The magnetization curve of a spin-(½, 1, ½) Heisenberg strip with three sites, one triangle and five squares per cell

Each cell n ∈ ℤ has spins aₙ, bₙ and cₙ of lengths ½, 1 and ½ (ħ = 1), and

H = H₀ − h Sᶻ_total, with H₀ = Σₙ [aₙ·bₙ + bₙ·cₙ + aₙ·cₙ + aₙ·aₙ₊₁ + cₙ·cₙ₊₁ + cₙ·aₙ₊₂].

Bound M, the ground state's Sᶻ per cell, for h ≥ 0.

Bounds on energies, M and h are rounded outwards (lower ones down, upper ones up). Widths come from the printed bounds.

Let e(h) be the ground-state energy per cell. At h = 2, the translates of

K = a₂·b₂ + b₂·c₂ + a₂·c₂ + a₂·a₃ + c₁·c₂ + c₁·a₃ − 1.5 aᶻ₂ − 0.5 aᶻ₃ − 2 bᶻ₂ − 0.5 cᶻ₁ − 1.5 cᶻ₂

add up to H. The lowest sectors of K begin at −2.871 for total Sᶻ = 0 (14 states), −4.0661 for 1 (11), −3.5 for 2 (5) and −2 for 3 (1). So e(2) ≥ −4.067.

Below, L ≤ e comes in the same way from clusters of up to eight spins, with the best added operator that cancels between translates. These are separate certificates, which are not printed, and L(2) = −3.626 improves on the bound from K. A matrix-product state with ⟨H₀⟩ ≤ ε and magnetization m (both rounded safely) gives e ≤ U = ε − hm, rounded up. Reversing all spins shows that M ≥ 0 for h > 0. A ground state at h is a trial state at h′, so (h′ − h)M ≤ U(h) − L(h′), and the best h′ on each side gives the last column. A cluster certificate proves M = 2 for h > 5.001.

h | ε | m | U | L | proved M
0 | −2.0451 | 0 | −2.0451 | −2.122 | within ±0.26
0.4 | −2.0451 | 0 | −2.0451 | −2.148 | 0 to 0.93
0.8 | −1.5081 | 1 | −2.3081 | −2.414 | 0.40 to 1.10
1.2 | −1.5081 | 1 | −2.7081 | −2.806 | 0.73 to 1.15
1.6 | −1.5081 | 1 | −3.1081 | −3.209 | 0.86 to 1.23
2 | −1.3431 | 1.0854 | −3.5139 | −3.626 | 0.91 to 1.36
2.4 | −1.0893 | 1.2014 | −3.9726 | −4.087 | 0.97 to 1.43
2.8 | −0.8217 | 1.3043 | −4.4737 | −4.603 | 1.05 to 1.52
3.2 | −0.5056 | 1.4096 | −5.0163 | −5.136 | 1.16 to 1.65
3.6 | −0.1319 | 1.5195 | −5.6021 | −5.685 | 1.26 to 1.73
4 | 0.282 | 1.6285 | −6.232 | −6.334 | 1.37 to 1.80
4.4 | 0.7176 | 1.7322 | −6.904 | −7.00001 | 1.52 to 1.87
4.8 | 1.2675 | 1.8514 | −7.6192 | −7.667 | 1.61 to 1.96
5.2 | 2 | 2 | −8.4 | −8.4 | 2

The trial states stay at m ≈ 0 from h = 0 to 0.4, but with U − L up to 0.1029 there, M is held only loosely. The trial state at h = 0 has, averaged over n, ⟨aₙ·bₙ⟩ = −0.809, ⟨bₙ·cₙ⟩ = −0.809, ⟨aₙ·cₙ⟩ = 0.138, ⟨aₙ·aₙ₊₁⟩ = −0.190, ⟨cₙ·cₙ₊₁⟩ = −0.190 and ⟨cₙ·aₙ₊₂⟩ = −0.186.

The trial states stay at m ≈ 1 (1/2 of saturation) from h = 0.8 to 1.6, but with U − L up to 0.1059 there, M is held only loosely. The trial state at h = 0.8 has, averaged over n, ⟨aᶻₙ⟩ = 0.026, ⟨bᶻₙ⟩ = 0.949, ⟨cᶻₙ⟩ = 0.026, ⟨aₙ·bₙ⟩ = −0.121, ⟨bₙ·cₙ⟩ = −0.121, ⟨aₙ·cₙ⟩ = −0.266, ⟨aₙ·aₙ₊₁⟩ = −0.326, ⟨cₙ·cₙ₊₁⟩ = −0.326 and ⟨cₙ·aₙ₊₂⟩ = −0.347.

At h = 1.2, the rows 0.8 and 2 give (−2.414 + 2.7081)/0.4 ≤ M ≤ (−2.7081 + 3.626)/0.8. That interval depends on the cluster (a run of sites in the order a₁, b₁, c₁, a₂, …) as follows. The row c₁…a₃ beats the −4.067 of K on the same cluster, because K has only simple weights and no other added operator.

best of up to three clusters of each length, by the sum of both L | L(0.8) | L(2) | M(1.2) | width, as a part of saturation | time
c₁…a₃ | −2.885 | −4.065 | 0 to 1.70 | 85% | 0.2 s
b₁…a₃ | −2.843 | −4.042 | 0 to 1.67 | 84% | 0.4 s
a₁…a₃ | −2.599 | −3.811 | 0.27 to 1.38 | 56% | 0.9 s
first table (up to 8 spins) | −2.414 | −3.626 | 0.73 to 1.15 | 21% | 3 s

The rounded table can't prove an exactly flat plateau, but it limits how wide one can be. A state of magnetization M has ⟨H₀⟩ ≥ L + hM for every row of the first table. To be a ground state it must lie at or below every trial energy, which is possible only between the fields listed here for chosen values of M.

M | ⟨H₀⟩ ≥ | lowest h | highest h
0 | −2.122 | 0 | (−1.5081 + 2.122)/1 ≤ 0.62
1 | −1.606 | (−1.606 + 2.0451)/1 ≥ 0.43 | (−1.0893 + 1.606)/(1.2014 − 1) ≤ 2.57